Raising a lower bound with many small moment matrices: 8 electrons in 6 orbitals of Cu(CO)₂⁺

Cu(CO)₂⁺, bent to 120°. It lies in the yz plane. Bond lengths in Å: C2–O3 1.15. We keep 8 electrons in 6 localized RHF/def2-SVP orbitals, and freeze the other 48. Filled in the mean field: 1 = sp(C2), 2 = π(C2–O3), 3 = πx(C2–O3), 4 = d(Cu). Empty: 5 = πx*(C2–O3), 6 = π*(C2–O3).

Let a_p and b_p remove an up and a down electron from orbital p, and E_pq = a_p†a_q + b_p†b_q. Then H = Σ h_pq E_pq + ½ Σ (pq|rs) (E_pq E_rs − δ_qr E_ps) is defined by these rounded integrals, with h_pq = h_qp and (pq|rs) = (qp|rs) = (rs|pq). Any others are set to zero. That can drop small repulsion integrals, apart from their mean field, which we add to h. With that and the rounding, this H is only a model of the active space. Energies are in millihartree.
h11 = −3775, h22 = −3767, h33 = −3764, h44 = −3356, h55 = −3424, h66 = −3412, h14 = 126, h16 = −2, h24 = 11, h26 = 21, h35 = 23, h46 = 26
(11|11) = 641, (11|22) = 367, (11|33) = 369, (11|44) = 383, (11|55) = 498, (11|66) = 498, (22|22) = 640, (22|33) = 585, (22|44) = 209, (22|55) = 496, (22|66) = 527, (33|33) = 637, (33|44) = 209, (33|55) = 531, (33|66) = 492, (44|44) = 951, (44|55) = 279, (44|66) = 288, (55|55) = 565, (55|66) = 517, (66|66) = 562
(12|12) = 16, (13|13) = 17, (14|14) = 9, (15|15) = 67, (16|16) = 66, (23|23) = 27, (25|25) = 14, (26|26) = 144, (35|35) = 147, (36|36) = 14, (46|46) = 15, (56|56) = 23
(11|14) = −29, (11|16) = 2, (11|24) = −11, (11|26) = 104, (11|35) = 106, (11|46) = −17, (22|14) = −7, (22|24) = 6, (22|26) = −111, (22|35) = −96, (22|46) = −27, (33|14) = −7, (33|24) = 5, (33|26) = −94, (33|35) = −111, (33|46) = −24, (44|14) = −11, (44|24) = 8, (44|26) = 47, (44|35) = 46, (44|46) = 85, (55|14) = −14, (55|24) = −3, (55|26) = 9, (55|35) = 16, (55|46) = −22, (66|14) = −14, (66|16) = −2, (66|24) = −4, (66|26) = 18, (66|35) = 10, (66|46) = −25
(12|14) = −6, (12|16) = 31, (13|15) = 32, (14|16) = −14, (14|26) = −5, (14|35) = −5, (23|25) = −8, (23|36) = −8, (23|56) = 17, (24|26) = −11, (24|35) = −9, (24|46) = 2, (25|36) = 14, (25|56) = 4, (26|35) = 118, (36|56) = 4, (45|56) = −2

E₀ is the lowest energy of this finite-basis H for 8 electrons with total spin 0. ⟨H⟩ is linear in the moments γ_pq = ⟨E_pq⟩ and Γ(pq|rs) = ⟨E_pq E_rs⟩ − δ_qr γ_ps, the spin-free one- and two-electron reduced density matrices (RDMs). As H is real, we can take the state to be real, with γ_pq = γ_qp and Γ(pq|rs) = Γ(rs|pq) = Γ(qp|sr). Minimizing ⟨H⟩ over all values of the moments that meet a chosen set of necessary conditions is a semidefinite program, and gives a lower bound (the variational 2-RDM method, or bootstrap).

Our operators are the excitations E_pq, the triplet excitations M_pq = √6 b_p†a_q, the singlet pairs S_pq = b_q a_p + b_p a_q, the triplet pairs T_pq = √6 a_q a_p, the hole pairs S† and T†, and c_p = √2 a_p and c†. The square roots only clear fractions. Averaging a state over all directions of its spin leaves γ and Γ unchanged, so we always do so, for trial states too. Then γ and Γ determine the averages of our operators' products, through ⟨a_p†a_q⟩ = γ_pq/2, ⟨a_p†b_r†b_s a_q⟩ = [2Γ(pq|rs) + Γ(ps|rq)]/6 and ⟨a_p†a_r†a_s a_q⟩ = [Γ(pq|rs) − Γ(ps|rq)]/6, and the same with a and b exchanged.

The N-representability conditions that we impose are:
- Sum rules, two for the number of electrons and one for the total spin: Σ γ_pp = 8, Σ_r Γ(pq|rr) = 7γ_pq and Σ_r Γ(pr|rq) = −2γ_pq.
- The square O†O has ⟨O†O⟩ ≥ 0 for every real combination O of the operators in a chosen basis, so that their moment matrix ⟨A†B⟩ is positive semidefinite. It has a block for each type of operator, and the constant 1 counts as type E. Complete blocks give the P (S, T), Q (S†, T†) and G (E, M) conditions.

For a cubic operator O, the three-body terms cancel in the anticommutator {O†, O} = O†O + OO†, which we take as its square. So ⟨{O†, O}⟩ ≥ 0 is one more condition on the same moments (Erdahl). Cubic operators in the basis get blocks of their own, with entries ⟨{A†, B}⟩. The blocks Ec and Ma hold the products E_pq c_r (spin 1/2) and M_pq a_r (spin 3/2), and if complete they give the T2 condition. Sc and Ta hold S_pq c_r (spin 1/2) and T_pq a_r (spin 3/2), and give T1. Not all are independent, as S_pq c_r + S_qr c_p + S_rp c_q = 0.

This H is small enough to diagonalize, so we do that first. To make a trial state, we take the main kets of the exact lowest state, and optimize and round their amplitudes. This trial state, which we don't normalize, gives an upper bound. In its kets, pq creates the singlet pair a_p†b_q† + a_q†b_p†, and pp creates a_p†b_p†.
ψ = 500|11 22 33 44⟩ − 62|11 22 44 55⟩ − 60|11 33 44 66⟩ − 34|11 26 35 44⟩ − 27|22 33 44 55⟩ − 27|22 33 44 66⟩ + 14|11 26 33 44⟩ + 13|11 22 35 44⟩ + 11|11 26 44 55⟩ + 10|11 23 44 56⟩ + 10|11 35 44 66⟩ + 9|11 44 55 66⟩ − 7|11 22 44 66⟩ − 7|11 33 44 55⟩ − 5|22 35 44 66⟩ + 5|22 44 55 66⟩ − 5|26 33 44 55⟩ + 5|33 44 55 66⟩ + 3|11 22 33 46⟩ − 3|11 22 33 66⟩
Its energy is U ≈ −18183.446, and its correlation energy, counted from its first ket, is 78. The orbitals hold 1.99, 1.94, 1.94, 2.00, 0.06 and 0.06 electrons, each rounded separately. By the gap we mean U minus the lower bound, and by a gain or loss a rise or fall of the lower bound. We also use E₀ to judge our progress and decide when to stop.

We start with every linear and quadratic operator in the basis. The bound is then −18187.46.

Small matrices are cheaper than large ones, so instead of enlarging that basis we now choose small sets of operators of one type, and require each set's own moment matrix to be positive semidefinite. Sets may overlap. A step can start a new set, extend one, or merge two, and its cost is the number of new entries below the diagonal. At each step we look for moves that would rule out the current minimizer, and shortlist them by cheap estimates that use ψ. We try each candidate by solving again, and keep the one that gains most for its cost. Those that we show or work through are picked afterwards: the best of each sort of move, and a random sample of the others. Choices are made before rounding, and ties or very near ties are broken arbitrarily. Gains, losses and computed bounds follow from the rounded gaps, so a very small gain or loss shows as zero. Moments, matrix entries, weights and other diagnostics are each rounded from unrounded values, so they can disagree in the last digits, or show as zero when small. Numbers are computed in floating point unless they are called proved. Proved bounds are rounded outwards, and the windows between them come from the printed numbers, as do percentages. By the minimizer we mean the optimal moments, taken near their analytic centre if they aren't unique.

The dual solution is a certificate: it writes ⟨H⟩ as the bound plus nonnegative terms, such as weighted squares. A term's slack is its value in ψ, so the slacks add up to the gap and show where the bound, or ψ, falls short. In a tight certificate, an operator's square can therefore have a large weight only if the operator nearly annihilates ψ. A certificate's split into squares isn't unique, so squares that we quote in different places can come from different splits.

Step 1. The gap is 4.01. We try 18 candidates, and show 6.
Slack in each block or other part of the certificate, leaving out any that rounds to zero: E 2.28, M 0.16, S 0.05, S† 0.87, T† 0.65.
The minimizer has Γ(25|63) = −0.006 (−0.002 in ψ; coefficient 28 in ⟨H⟩, counting every term with this moment) and Γ(36|63) = −0.063 (−0.055 in ψ; coefficient 14 in ⟨H⟩). For A = E25c1 and B = E36c1,
⟨{A†, A}⟩ = 2γ22 − Γ(11|22) + Γ(11|55) + 2Γ(25|52) = 0.004
⟨{A†, B}⟩ = 2Γ(25|63) = −0.013, ⟨{B†, B}⟩ = 2γ33 − Γ(11|33) + Γ(11|66) + 2Γ(36|63) = 0.004
So O = A + B has ⟨{O†, O}⟩ = −0.018, against 0.041 in ψ.
candidate | a violated O | ⟨{O†, O}⟩ | in ψ | cost | gain
start {E25c1, E36c1} | E25c1 + E36c1 | −0.018 | 0.041 | 1 | 0.13
start {E26c1, E35c1} | E26c1 − E35c1 | −0.017 | 0.041 | 1 | 0.12
start {M22a3, M62a5} | M22a3 + 0.5 M62a5 | −0.010 | 0.0073 | 1 | 0.14
start {M23a6, M32a6, M65a6} | M65a6 − 0.6 M32a6 + 0.4 M23a6 | −0.020 | 0.0064 | 3 | 0.64
start {M32a3, M53a6} | M32a3 − 0.5 M53a6 | −0.011 | 0.0066 | 1 | 0.14
start {M52a5, M53a6} | M52a5 + 0.7 M53a6 | −0.014 | 0.0092 | 1 | 0.17
We start {M23a6, M32a6, M65a6}.

Step 2. The gap is 3.37. We try 20 candidates, and show 4.
Terms with most slack, taking at most one from each block: the square of E35 + 0.87 E26 − 0.54 E33 + 1.78 + … with weight 203 has 1.8.
candidate | a violated O | ⟨{O†, O}⟩ | in ψ | cost | gain
start {E11c5, E15c1} | E15c1 + 0.5 E11c5 | −0.0048 | 0 | 1 | 0.07
start {M11a3, M22a3, M53a5} | M53a5 + 0.6 M11a3 + 0.5 M22a3 | −0.023 | 0.0041 | 3 | 0.16
start {M22a3, M62a5} | M22a3 + 0.6 M62a5 | −0.0094 | 0.0082 | 1 | 0.08
start {M32a5, M55a6} | M55a6 − 0.5 M32a5 | −0.022 | 0.0025 | 1 | 0.34
We start {M32a5, M55a6}.

Step 3. The gap is 3.03. We try 20 candidates, and show 5.
The minimizer has γ55 = 0.069 (0.064 in ψ). For A = S55c3 and B = S11c3,
⟨{A†, A}⟩ = 8 − 4γ33 − 8γ55 + 4Γ(33|55) + 4Γ(55|55) = 0.015
⟨{A†, B}⟩ = 4Γ(15|15) = −0.48, ⟨{B†, B}⟩ = 8 − 8γ11 − 4γ33 + 4Γ(11|11) + 4Γ(11|33) = 7.75
So O = A + 0.06B has ⟨{O†, O}⟩ = −0.015, against 0.0046 in ψ.
candidate | a violated O | ⟨{O†, O}⟩ | in ψ | cost | gain
add M23a5 to {M32a5, M55a6} | M55a6 + 0.7 M23a5 − 0.4 M32a5 | −0.0086 | 0.0052 | 2 | 0.15
start {M53a6, M63a5} | M63a5 + 0.2 M53a6 | −0.012 | 0.013 | 1 | 0.01
start {S11c3, S55c3} | S55c3 + 0.06 S11c3 | −0.015 | 0.0046 | 1 | 0.02
start {S11c5, S22c5, S26c3, S33c5} | S33c5 − 0.7 S26c3 − 0.4 S11c5 + 0.4 S22c5 | −0.031 | 0.018 | 6 | 0.16
start {S11c6, S22c6, S33c6, S35c2} | S35c2 − 0.8 S22c6 − 0.6 S33c6 + 0.4 S11c6 | −0.029 | 0.020 | 6 | 0.18
We add M23a5 to {M32a5, M55a6}.

Step 4. The gap is 2.875. We try 20 candidates, and show 5.
The off-diagonal moments that lower the minimizer's energy most, relative to ψ, are Γ(26|35) = −0.305 (−0.293 in ψ; coefficient 236 in ⟨H⟩), Γ(35|35) = −0.249 (−0.235 in ψ; coefficient 147 in ⟨H⟩) and Γ(26|26) = −0.242 (−0.228 in ψ; coefficient 144 in ⟨H⟩).
The minimizer has Γ(16|66) = 0.008 (0.000 in ψ; coefficient −4 in ⟨H⟩). For A = M11a6 and B = M61a6,
⟨{A†, A}⟩ = 3γ11 − 3Γ(11|11) − Γ(11|66) − 2Γ(16|61) = 0.0007
⟨{A†, B}⟩ = 3γ16 − 3Γ(11|16) − 3Γ(16|66) = −0.023, ⟨{B†, B}⟩ = 3γ66 − Γ(11|66) − 2Γ(16|61) − 3Γ(66|66) = 0.082
So O = A + 0.3B has ⟨{O†, O}⟩ = −0.0057, against 0.0072 in ψ.
candidate | a violated O | ⟨{O†, O}⟩ | in ψ | cost | gain
add M22a5 to {M23a6, M32a6, M65a6} | M65a6 − 0.7 M22a5 | −0.0033 | 0.0014 | 3 | 0.027
start {E63c5, E65c3} | E63c5 − 0.4 E65c3 | −0.011 | 0.021 | 1 | 0.033
start {M11a6, M61a6} | M11a6 + 0.3 M61a6 | −0.0057 | 0.0072 | 1 | 0.008
start {M12a3, M21a3, M31a2, M61a5} | M12a3 + 0.7 M21a3 + 0.5 M61a5 − 0.3 M31a2 | −0.024 | 0.025 | 6 | 0.093
start {M53a5, M63a6} | M53a5 + 0.3 M63a6 | −0.0039 | 0.0012 | 1 | 0.007
We start {E63c5, E65c3}.

Step 5. The gap is 2.842. We try 21 candidates, and show 5.
candidate | a violated O | ⟨{O†, O}⟩ | in ψ | cost | gain
add M25a6 to {M23a6, M32a6, M65a6} | M65a6 + 0.5 M23a6 − 0.4 M32a6 − 0.02 M25a6 | −0.0019 | 0.0028 | 3 | 0.041
start {E11c6, E16c1} | E16c1 + 0.5 E11c6 | −0.0017 | 0 | 1 | 0.007
start {E15c2, E52c6, E56c2} | E52c6 − 0.4 E56c2 − 0.1 E15c2 | −0.0085 | 0.022 | 3 | 0.011
start {M11a5, M51a6} | M11a5 − 0.2 M51a6 | −0.0066 | 0.0053 | 1 | 0.018
start {S11c2, S16c2, S35c6, S66c2} | S66c2 − 0.5 S16c2 − 0.2 S35c6 + 0.06 S11c2 | −0.023 | 0.010 | 6 | 0.010
We start {M11a5, M51a6}.

Step 6. The gap is 2.824. We try 22 candidates, and show 5.
The minimizer has Γ(66|66) = 0.041 (0.036 in ψ) and Γ(36|63) = −0.061 (−0.055 in ψ; coefficient 14 in ⟨H⟩). For A = M62a6 and B = M32a3,
⟨{A†, A}⟩ = 3γ66 − Γ(22|66) − 2Γ(26|62) − 3Γ(66|66) = 0.0061
⟨{A†, B}⟩ = −Γ(33|66) − 2Γ(36|63) = 0.0231, ⟨{B†, B}⟩ = 3γ33 − Γ(22|33) − 2Γ(23|32) − 3Γ(33|33) = 0.053
So O = A − 0.4B has ⟨{O†, O}⟩ = −0.0039, against 0.0018 in ψ.
candidate | a violated O | ⟨{O†, O}⟩ | in ψ | cost | gain
add M25a6 to {M23a6, M32a6, M65a6} | M65a6 + 0.5 M23a6 − 0.3 M32a6 − 0.02 M25a6 | −0.0017 | 0.0026 | 3 | 0.038
start {E11c6, E16c1} | E16c1 + 0.5 E11c6 | −0.0015 | 0 | 1 | 0.005
start {M22a3, M52a6} | M52a6 − 0.2 M22a3 | −0.0050 | 0.018 | 1 | 0.001
start {M32a3, M62a6} | M62a6 − 0.4 M32a3 | −0.0039 | 0.0018 | 1 | 0.001
start {M33a5, M53a5, M62a5, M65a6} | M53a5 + 0.9 M33a5 + 0.5 M65a6 − 0.2 M62a5 | −0.027 | 0.0064 | 6 | 0.008
We add M25a6 to {M23a6, M32a6, M65a6}.

Step 7. The gap is 2.786. We try 20 candidates, and show 4.
Slack by part: E 1.80, M 0.04, S 0.09, S† 0.35, T† 0.18, Ec 0.11, Ma 0.22.
The minimizer has γ55 = 0.072 (0.064 in ψ) and Γ(33|33) = 1.907 (1.916 in ψ). For A = S33c5, B = S26c3, C = S22c5 and D = S11c5,
⟨{A†, A}⟩ = 8 − 8γ33 − 4γ55 + 4Γ(33|33) + 4Γ(33|55) = 0.020
⟨{A†, B}⟩ = −2Γ(23|65) − 2Γ(25|63) = 0.0151, ⟨{B†, B}⟩ = 4 − 2γ22 − 2γ33 − 2γ66 + Γ(22|33) + 2Γ(22|66) + 2Γ(26|62) + Γ(33|66) = 0.107
⟨{A†, C}⟩ = 4Γ(23|23) = 0.018, ⟨{B†, C}⟩ = 2Γ(26|53) = 0.157, ⟨{C†, C}⟩ = 8 − 8γ22 − 4γ55 + 4Γ(22|22) + 4Γ(22|55) = 0.263
⟨{A†, D}⟩ = 4Γ(13|13) = 0.063, ⟨{B†, D}⟩ = 0, ⟨{C†, D}⟩ = 4Γ(12|12) = 0.060, ⟨{D†, D}⟩ = 8 − 8γ11 − 4γ55 + 4Γ(11|11) + 4Γ(11|55) = 0.234
So O = A − 0.8B + 0.5C − 0.4D has ⟨{O†, O}⟩ = −0.014, against 0.020 in ψ.
candidate | a violated O | ⟨{O†, O}⟩ | in ψ | cost | gain
add M35a6 to {M23a5, M32a5, M55a6} | M55a6 − 0.5 M32a5 + 0.4 M23a5 − 0.02 M35a6 | −0.0015 | 0.0024 | 3 | 0.042
start {M22a6, M55a6, M62a6} | M22a6 + 0.8 M62a6 − 0.5 M55a6 | −0.019 | 0.0063 | 3 | 0.007
start {M52a6, M53a5, M62a5} | M52a6 − 0.8 M53a5 + 0.3 M62a5 | −0.014 | 0.010 | 3 | 0.063
start {S11c5, S22c5, S26c3, S33c5} | S33c5 − 0.8 S26c3 + 0.5 S22c5 − 0.4 S11c5 | −0.014 | 0.020 | 6 | 0.019
We start {M52a6, M53a5, M62a5}.

Step 8. The gap is 2.723. We try 18 candidates, and show 6.
The minimizer has Γ(23|32) = −1.874 (−1.890 in ψ; coefficient 27 in ⟨H⟩) and Γ(26|53) = 0.081 (0.076 in ψ; coefficient 236 in ⟨H⟩). For A = M22a3 and B = M62a5,
⟨{A†, A}⟩ = 3γ22 − 3Γ(22|22) − Γ(22|33) − 2Γ(23|32) = 0.0523
⟨{A†, B}⟩ = −Γ(23|56) − 2Γ(26|53) = −0.1023, ⟨{B†, B}⟩ = 3γ66 + Γ(22|55) − 2Γ(22|66) − Γ(25|52) − Γ(26|62) − 2Γ(55|66) − Γ(56|65) = 0.187
So O = A + 0.5B has ⟨{O†, O}⟩ = −0.0033, against 0.0073 in ψ.
candidate | a violated O | ⟨{O†, O}⟩ | in ψ | cost | gain
add M22a3 to {M52a6, M53a5, M62a5} | M22a3 + 0.6 M62a5 + 0.5 M52a6 | −0.0070 | 0.0019 | 3 | 0.095
add M63a6 to {M52a6, M53a5, M62a5} | M63a6 + 0.8 M62a5 + 0.7 M52a6 | −0.012 | 0.0011 | 3 | 0.112
start {M11a6, M61a6} | M11a6 + 0.2 M61a6 | −0.0040 | 0.0032 | 1 | 0.013
start {M22a3, M62a5} | M22a3 + 0.5 M62a5 | −0.0033 | 0.0073 | 1 | 0.006
start {M52a5, M53a6} | M52a5 + 0.7 M53a6 | −0.0030 | 0.0092 | 1 | 0.001
start {M62a5, M63a6} | M63a6 + 0.7 M62a5 | −0.0046 | 0.010 | 1 | 0.005
We add M63a6 to {M52a6, M53a5, M62a5}.

Step 9. The gap is 2.611. We try 18 candidates, and show 4.
The minimizer has Γ(11|66) = 0.115 (0.112 in ψ). For A = M11a6 and B = M21a2,
⟨{A†, A}⟩ = 3γ11 − 3Γ(11|11) − Γ(11|66) − 2Γ(16|61) = −0.0009
⟨{A†, B}⟩ = −2Γ(12|26) − Γ(16|22) = 0.010, ⟨{B†, B}⟩ = 3γ22 − Γ(11|22) − 2Γ(12|21) − 3Γ(22|22) = 0.08
So O = A − 0.1B has ⟨{O†, O}⟩ = −0.0021, against 0.00079 in ψ.
candidate | a violated O | ⟨{O†, O}⟩ | in ψ | cost | gain
add M35a6 to {M23a5, M32a5, M55a6} | M55a6 − 0.5 M32a5 − 0.02 M35a6 | −0.0016 | 0.0021 | 3 | 0.046
add M13a6 to {M52a6, M53a5, M62a5, M63a6} | M63a6 + 0.8 M62a5 + 0.7 M52a6 + 0.2 M13a6 | −0.0040 | 0.0073 | 4 | 0.006
start {M11a6, M21a2} | M11a6 − 0.1 M21a2 | −0.0021 | 0.00079 | 1 | 0.006
start {M11a6, M61a6} | M11a6 + 0.2 M61a6 | −0.0036 | 0.0032 | 1 | 0.010
We add M35a6 to {M23a5, M32a5, M55a6}.

Step 10. The gap is 2.565. We try 18 candidates, and show 6.
The minimizer has γ66 = 0.068 (0.062 in ψ) and γ55 = 0.070 (0.064 in ψ). For A = S56c1, B = S25c1, C = S36c1 and D = S23c1,
⟨{A†, A}⟩ = 4 − 2γ11 − 2γ55 − 2γ66 + Γ(11|55) + Γ(11|66) + 2Γ(55|66) + 2Γ(56|65) = 0.0575
⟨{A†, B}⟩ = −2γ26 + Γ(11|26) + 2Γ(25|56) + 2Γ(26|55) = −0.031, ⟨{B†, B}⟩ = 4 − 2γ11 − 2γ22 − 2γ55 + Γ(11|22) + Γ(11|55) + 2Γ(22|55) + 2Γ(25|52) = 0.07
⟨{A†, C}⟩ = −2γ35 + Γ(11|35) + 2Γ(35|66) + 2Γ(36|65) = −0.033, ⟨{B†, C}⟩ = 2Γ(23|56) + 2Γ(26|53) = 0.044, ⟨{C†, C}⟩ = 4 − 2γ11 − 2γ33 − 2γ66 + Γ(11|33) + Γ(11|66) + 2Γ(33|66) + 2Γ(36|63) = 0.07
⟨{A†, D}⟩ = 2Γ(25|36) + 2Γ(26|35) = −0.461, ⟨{B†, D}⟩ = −2γ35 + Γ(11|35) + 2Γ(22|35) + 2Γ(23|52) = 0.07, ⟨{C†, D}⟩ = −2γ26 + Γ(11|26) + 2Γ(23|36) + 2Γ(26|33) = 0.08, ⟨{D†, D}⟩ = 4 − 2γ11 − 2γ22 − 2γ33 + Γ(11|22) + Γ(11|33) + 2Γ(22|33) + 2Γ(23|32) = 3.79
So O = A + 0.2B + 0.2C + 0.1D has ⟨{O†, O}⟩ = −0.0073, against 0.0018 in ψ.
candidate | a violated O | ⟨{O†, O}⟩ | in ψ | cost | gain
add M22a3 to {M23a6, M25a6, M32a6, M65a6} | M65a6 + 0.5 M23a6 + 0.2 M22a3 − 0.03 M25a6 | −0.00073 | 0.0017 | 4 | 0.017
add M33a5 to {M52a6, M53a5, M62a5, M63a6} | M53a5 + 0.5 M33a5 − 0.2 M62a5 | −0.0032 | 0.0024 | 4 | 0.003
start {M23a6, M33a5, M53a5} | M33a5 + 0.8 M53a5 − 0.2 M23a6 | −0.0049 | 0.0031 | 3 | 0.000
start {M23a6, M33a5, M53a5, M62a5} | M53a5 + 0.9 M33a5 − 0.2 M23a6 − 0.2 M62a5 | −0.011 | 0.0018 | 6 | 0.002
start {S11c3, S55c3} | S55c3 + 0.06 S11c3 | −0.0054 | 0.0046 | 1 | 0.004
start {S23c1, S25c1, S36c1, S56c1} | S56c1 + 0.2 S25c1 + 0.2 S36c1 + 0.1 S23c1 | −0.0073 | 0.0018 | 6 | 0.005
We add M22a3 to {M23a6, M25a6, M32a6, M65a6}.

We stop here, because our limited search finds no candidate that gains much for its cost, though a wider one might. We end with 5 sets and 24 entries, for which the bound is −18185.994 and the gap is 2.548:
set | loss if removed
E63c5, E65c3 | 0.000
M11a5, M51a6 | 0.012
M52a6, M53a5, M62a5, M63a6 | 0.187
M23a5, M32a5, M35a6, M55a6 | 0.269
M22a3, M23a6, M25a6, M32a6, M65a6 | 0.351
Merging all the sets of each type would take 106 entries and leave a gap of 2.528.

Completing every cubic block would leave a gap of 0.534.

The sum-of-squares certificate for the conditions that we chose, rounded to rational numbers and verified in exact arithmetic, proves E₀ ≥ −18185.994. These are some of its main squares:
weight | operator | slack
214 | S11† + 0.07 S35† + 0.07 S26† + 0.06 S55† + … | 0.08
178 | E26 + 0.99 E35 − 0.52 E22 + 1.57 + … | 1.74
123 | M44 + 0.99 M22 + 0.98 M33 + 0.92 M55 + … | 0.02
39 | M55a6 − 0.49 M32a5 + 0.4 M23a5 + … | 0.08
36 | M65a6 + 0.47 M23a6 − 0.44 M32a6 + 0.09 M22a3 + … | 0.08
14 | M53a5 − 0.93 M52a6 − 0.85 M62a5 − 0.79 M63a6 | 0.01
The sum M33 + M55 is √6 times the spin-lowering operator of πx(C2–O3) and πx*(C2–O3) together, whose spins largely cancel: its square averages to 0.0090 in ψ, against 0.078 for M33 alone.
Since M32a6 puts an electron into the nearly full πx(C2–O3), and its adjoint puts an electron into the nearly full π(C2–O3), both nearly annihilate ψ, and its square averages to only 0.0033 there.
Since M52a6 takes an electron from the nearly empty π*(C2–O3), and its adjoint puts an electron into the nearly full π(C2–O3), both nearly annihilate ψ, and its square averages to only 0.020 there.

With the trial state, we have proved −18185.994 ≤ E₀ ≤ −18183.445, a window of 2.549, or 3.3% of ψ's correlation energy. Our earlier diagonalization gave E₀ ≈ −18183.520, so the lower bound is off by 2.474 and the upper by 0.075.